The equation of state of the spinless t–V model on the comb

Spinless fermions move on an infinite one-dimensional lattice with sites A and B in each cell. Each cell's bonds, with the far end's cell offset in brackets, are of two types:
  α (backbone): A–A(1)
  β (teeth): A–B
Coordination numbers are 3 for A, and 1 for B.

  H = Σ_bonds [−t T_ij + V n_i n_j],

with T_ij = c†_i c_j + h.c. and n_i = c†_i c_i. Here t = 1 and V = 2. Let e(n) be the ground-state energy per site at n fermions per site. What do bounds on it prove about the chemical potential, the charge gap at n = 1/2 and phase separation?

Bounds are rounded outwards (lower ones down, upper ones up), the lines' intercepts down and trial values Φ up. Percentages come from the printed numbers.

Lower bounds come from Anderson's argument. In a symmetry-averaged state equivalent terms have equal means, so one cell of H − μ Σ n_i has the same mean as any cluster operator h with the same total coefficient for each type of term. That mean is at least the lowest level of h over all particle numbers. The coefficients are optimized on the sites A0 A1 B1 A2 B2 A3, and then on A0 B0 A1 B1 A2 B2 A3 B3 A4 B4 A5 B5 A6, in 2 s a point. Sites are named by position, so B1 is site B of cell 1. Upper bounds are from matrix-product states of bond dimension up to 56. The gap between the two is given relative to the energy that the upper bound gains over uncorrelated sites, filled at random.

At n = 1/2, with sites numbered from 1 as listed, the coefficients on six sites, at μ = 1.13, round to
  h = −0.5(T_12 + T_46)/2 − 0.5 T_24 − (T_23 + T_45)/2 + 0.95(n_1 n_2 + n_4 n_6)/2 + 1.05 n_2 n_4 + 2(n_2 n_3 + n_4 n_5)/2 − 0.2(n_1 + n_6)/2 − 0.93(n_2 + n_4)/2 − 1.13(n_3 + n_5)/2.
With 0, 1, 2, … fermions the lowest levels are about 0.00, −1.34, −2.031, −2.032, −2.004, −0.96, 1.74. The proved minimum gives e ≥ [−2.0320 + 1.13]/2 = −0.4510. A separate certificate, not shown, has less rounded coefficients, and its own minimum over all particle numbers gives −0.4509.

The table's other lower bounds, including all those on 13 sites, come from separate certificates that are not shown. Unless stated otherwise, what follows uses the better lower bound in each row. Each certificate holds at every density, as a line of slope μ below e(n).
n | lower bound, 6 sites | lower bound, 13 sites | upper bound | uncorrelated sites | gap | the better bound's line
1/6 | −0.3719 | −0.3489 | −0.3395 | 0.0556 | 2.4% | −0.1373 − 1.27n
1/4 | −0.4490 | −0.4208 | −0.4094 | 0.1250 | 2.1% | −0.3078 − 0.452n
1/3 | −0.4807 | −0.4450 | −0.4351 | 0.2222 | 1.5% | −0.3974 − 0.143n
1/2 | −0.4509 | −0.4467 | −0.4457 | 0.5000 | 0.11% | −1.0817 + 1.27n
2/3 | −0.0865 | −0.0588 | −0.0471 | 0.8889 | 1.3% | −1.9662 + 2.861n
3/4 | 0.1947 | 0.2361 | 0.2497 | 1.1250 | 1.6% | −3.1344 + 4.494n
5/6 | 0.6899 | 0.7082 | 0.7186 | 1.3889 | 1.6% | −4.8127 + 6.625n
Exactly, e(0) = 0 and e(1) = 2.

Since e is convex, its slopes on either side of n lie between those of any chords to a lower and a higher density. The best chords give:
  n = 1/6: μ ≥ (−0.3489 − 0)/(1/6) ≥ −2.10 and μ ≤ (−0.4094 + 0.3489)/(1/12) ≤ −0.72
  n = 1/4: μ ≥ (−0.4208 + 0.3395)/(1/12) ≥ −0.98 and μ ≤ (−0.4351 + 0.4208)/(1/12) ≤ −0.17
  n = 1/3: μ ≥ (−0.4450 + 0.4094)/(1/12) ≥ −0.43 and μ ≤ (−0.4457 + 0.4450)/(1/6) ≤ 0.00
  n = 1/2: μ ≥ (−0.4467 + 0.4351)/(1/6) ≥ −0.07 and μ ≤ (−0.0471 + 0.4467)/(1/6) ≤ 2.40
  n = 2/3: μ ≥ (−0.0588 + 0.4457)/(1/6) ≥ 2.32 and μ ≤ (0.2497 + 0.0588)/(1/12) ≤ 3.71
  n = 3/4: μ ≥ (0.2361 + 0.0471)/(1/12) ≥ 3.39 and μ ≤ (0.7186 − 0.2361)/(1/12) ≤ 5.79
  n = 5/6: μ ≥ (0.7082 − 0.2497)/(1/12) ≥ 5.50 and μ ≤ (2 − 0.7082)/(1/6) ≤ 7.76
The charge gap at n = 1/2, the jump of the slope, is at most 2.40 + 0.07 = 2.47. Chords cannot show that it is positive.

If two densities coexist, e is linear between them. That rules out these pairs, and any that enclose them:
  0 and 1/4: mixed with weights 1/3 and 2/3, they have energy at least −0.2806, but e(1/6) ≤ −0.3395;
  1/6 and 1/3: mixed with weights 1/2 and 1/2, they have energy at least −0.3970, but e(1/4) ≤ −0.4094;
  1/4 and 1/2: mixed with weights 2/3 and 1/3, they have energy at least −0.4295, but e(1/3) ≤ −0.4351;
  1/3 and 2/3: mixed with weights 1/2 and 1/2, they have energy at least −0.2519, but e(1/2) ≤ −0.4457;
  1/2 and 3/4: mixed with weights 1/3 and 2/3, they have energy at least 0.0085, but e(2/3) ≤ −0.0471;
  2/3 and 5/6: mixed with weights 1/2 and 1/2, they have energy at least 0.3247, but e(3/4) ≤ 0.2497;
  3/4 and 1: mixed with weights 2/3 and 1/3, they have energy at least 0.8240, but e(5/6) ≤ 0.7186.

At a given μ the density minimizes e − μn. A line a + sn and a trial value Φ of e − μn then require a + (s − μ)n ≤ Φ.
  At μ = 0.5 the state with n = 1/2 reaches −0.6957, so n ≥ (−0.6957 + 0.3974)/(−0.143 − 0.5) ≥ 0.46 and n ≤ (−0.6957 + 1.0817)/(1.27 − 0.5) ≤ 0.51.
  At μ = 2 the state with n = 1/2 reaches −1.4457, so n ≥ (−1.4457 + 1.0817)/(1.27 − 2) ≥ 0.49 and n ≤ (−1.4457 + 1.9662)/(2.861 − 2) ≤ 0.61.
  At μ = 3.5 the state with n = 2/3 reaches −2.3804, so n ≥ (−2.3804 + 1.9662)/(2.861 − 3.5) ≥ 0.64 and n ≤ (−2.3804 + 3.1344)/(4.494 − 3.5) ≤ 0.76.
  At μ = 5 the state with n = 3/4 reaches −3.5003, so n ≥ (−3.5003 + 3.1344)/(4.494 − 5) ≥ 0.72 and n ≤ (−3.5003 + 4.8127)/(6.625 − 5) ≤ 0.81.